A Coulomb centre in an anisotropic trap

(a) A particle in three dimensions has H = p₁² + (4/9)p₂² + (9/4)p₃² − 4/r + x²/16 + 4z², with ħ = 1 and momenta p₁, p₂, p₃ along x, y, z. Enclose its lowest energy E₀.
(b) As in (a), with H = p₁² + (4/9)p₂² + (9/4)p₃² − 4/r + x² + 4z².
(c) As in (a), with H = p₁² + (4/9)p₂² + (9/4)p₃² − 4/r + 4x² + 4z².

Bounds are rounded outwards (lower ones down, upper ones up). Gaps and percentages come from the rounded numbers as printed.

(a) Split the coefficient of pᵢ² as sᵢ² + tᵢ². Expanding Σ‖(sᵢ∂ᵢ + κxᵢ/r)ψ‖² ≥ 0 gives Σsᵢ²pᵢ² ≥ (κ/r)Σsᵢ(1 − xᵢ²/r²) − κ², and the last sum is at least that of the two smallest sᵢ, so κ can be set to cancel the Coulomb term. The rest of each kinetic term goes to the trap, as t²p² + w²x² ≥ tw.

All of the kinetic energy: s = (1, 2/3, 3/2) needs κ = 4/(2/3 + 1) = 12/5, so E₀ ≥ −144/25 = −5.76.

One share for all axes: s = (24/25, 16/25, 36/25) leaves t = (7/25, 14/75, 21/50), and needs κ = 4/(16/25 + 24/25) = 5/2, so E₀ ≥ −25/4 + 7/100 + 21/25 = −267/50 = −5.34.

A share for each axis: s = (1, 2/3, 6/5) leaves t = (0, 0, 9/10), and needs κ = 4/(2/3 + 1) = 12/5, so E₀ ≥ −144/25 + 9/5 = −99/25 = −3.96.

A radial state sees the averages over the axes, (133/108)(−∇² + V) with V = 585r²/532 − 432/(133r); call the bracket's lowest level ε. The state ψ = e^(−ar) has ⟨rⁿ⁺¹⟩/⟨rⁿ⟩ = (n + 3)/(2a), and kinetic energy a². So ⟨−∇² + V⟩ = a² + 1755/(532a²) − 432a/133, which has a minimum near a = 2.02, and a = 2 gives ε ≤ 4 + 1755/2128 − 864/133 = −3557/2128 < −1.67. Hence, from the unrounded value, E₀ ≤ (133/108)ε ≤ −3557/1728 < −2.05.

So −3.96 ≤ E₀ ≤ −2.05, a gap of 36% of the kinetic energy (5.38). Numerically (uncertified) E₀ ≈ −2.518. On the same scale the lower bounds −5.76, −5.34 and −3.96 miss it by 60%, 52% and 27%, and the upper by 8.7%.

(b) All of the kinetic energy: s = (1, 2/3, 3/2) needs κ = 4/(2/3 + 1) = 12/5, so E₀ ≥ −144/25 = −5.76.

One share for all axes: s = (24/25, 16/25, 36/25) leaves t = (7/25, 14/75, 21/50), and needs κ = 4/(16/25 + 24/25) = 5/2, so E₀ ≥ −25/4 + 7/25 + 21/25 = −513/100 = −5.13.

A share for each axis: s = (12/13, 2/3, 9/10) leaves t = (5/13, 0, 6/5), and needs κ = 4/(2/3 + 9/10) = 120/47, so E₀ ≥ −14400/2209 + 5/13 + 12/5 > −3.74.

A radial state sees the averages over the axes, (133/108)(−∇² + V) with V = 180r²/133 − 432/(133r); call the bracket's lowest level ε. Take ψ = (1 + 2r)φ with φ = e^(−3r), so that ψ′/φ = −6r − 1. Averaging over the normalized φ², ⟨rⁿ⁺¹⟩/⟨rⁿ⟩ = (n + 3)/6, so ⟨1/r⟩ = 3, ⟨r⟩ = 1/2, ⟨r²⟩ = 1/3, ⟨r³⟩ = 5/18 and ⟨r⁴⟩ = 5/18. Then
  norm = ⟨4r² + 4r + 1⟩ = 4/3 + 2 + 1 = 13/3
  kinetic = ⟨36r² + 12r + 1⟩ = 12 + 6 + 1 = 19
  potential = ⟨720r⁴/133 + 720r³/133 + 180r²/133 − 1728r/133 − 1728/133 − 432/(133r)⟩ = 200/133 + 200/133 + 60/133 − 864/133 − 1728/133 − 1296/133 = −3428/133
and ε ≤ (19 − 3428/133)/(13/3) = −2703/1729 < −1.56. Hence, from the unrounded value, E₀ ≤ (133/108)ε ≤ −901/468 < −1.92.

So −3.74 ≤ E₀ ≤ −1.92, a gap of 32% of the kinetic energy (5.64). Numerically (uncertified) E₀ ≈ −2.343. On the same scale the lower bounds −5.76, −5.13 and −3.74 miss it by 61%, 49% and 25%, and the upper by 7.5%.

(c) All of the kinetic energy: s = (1, 2/3, 3/2) needs κ = 4/(2/3 + 1) = 12/5, so E₀ ≥ −144/25 = −5.76.

One share for all axes: s = (12/13, 8/13, 18/13) leaves t = (5/13, 10/39, 15/26), and needs κ = 4/(8/13 + 12/13) = 13/5, so E₀ ≥ −169/25 + 10/13 + 15/13 = −1572/325 > −4.84.

A share for each axis: s = (12/13, 2/3, 9/10) leaves t = (5/13, 0, 6/5), and needs κ = 4/(2/3 + 9/10) = 120/47, so E₀ ≥ −14400/2209 + 10/13 + 12/5 > −3.35.

A radial state sees the averages over the axes, (133/108)(−∇² + V) with V = 288r²/133 − 432/(133r); call the bracket's lowest level ε. Take ψ = (1 + 3r/2)φ with φ = e^(−3r), so that ψ′/φ = −9r/2 − 3/2. Averaging over the normalized φ², ⟨rⁿ⁺¹⟩/⟨rⁿ⟩ = (n + 3)/6, so ⟨1/r⟩ = 3, ⟨r⟩ = 1/2, ⟨r²⟩ = 1/3, ⟨r³⟩ = 5/18 and ⟨r⁴⟩ = 5/18. Then
  norm = ⟨9r²/4 + 3r + 1⟩ = 3/4 + 3/2 + 1 = 13/4
  kinetic = ⟨81r²/4 + 27r/2 + 9/4⟩ = 27/4 + 27/4 + 9/4 = 63/4
  potential = ⟨648r⁴/133 + 864r³/133 + 288r²/133 − 972r/133 − 1296/133 − 432/(133r)⟩ = 180/133 + 240/133 + 96/133 − 486/133 − 1296/133 − 1296/133 = −366/19
and ε ≤ (63/4 − 366/19)/(13/4) = −267/247 < −1.08. Hence, from the unrounded value, E₀ ≤ (133/108)ε ≤ −623/468 < −1.33.

So −3.35 ≤ E₀ ≤ −1.33, a gap of 33% of the kinetic energy (6.18). Numerically (uncertified) E₀ ≈ −1.892. On the same scale the lower bounds −5.76, −4.84 and −3.35 miss it by 63%, 48% and 24%, and the upper by 9.1%.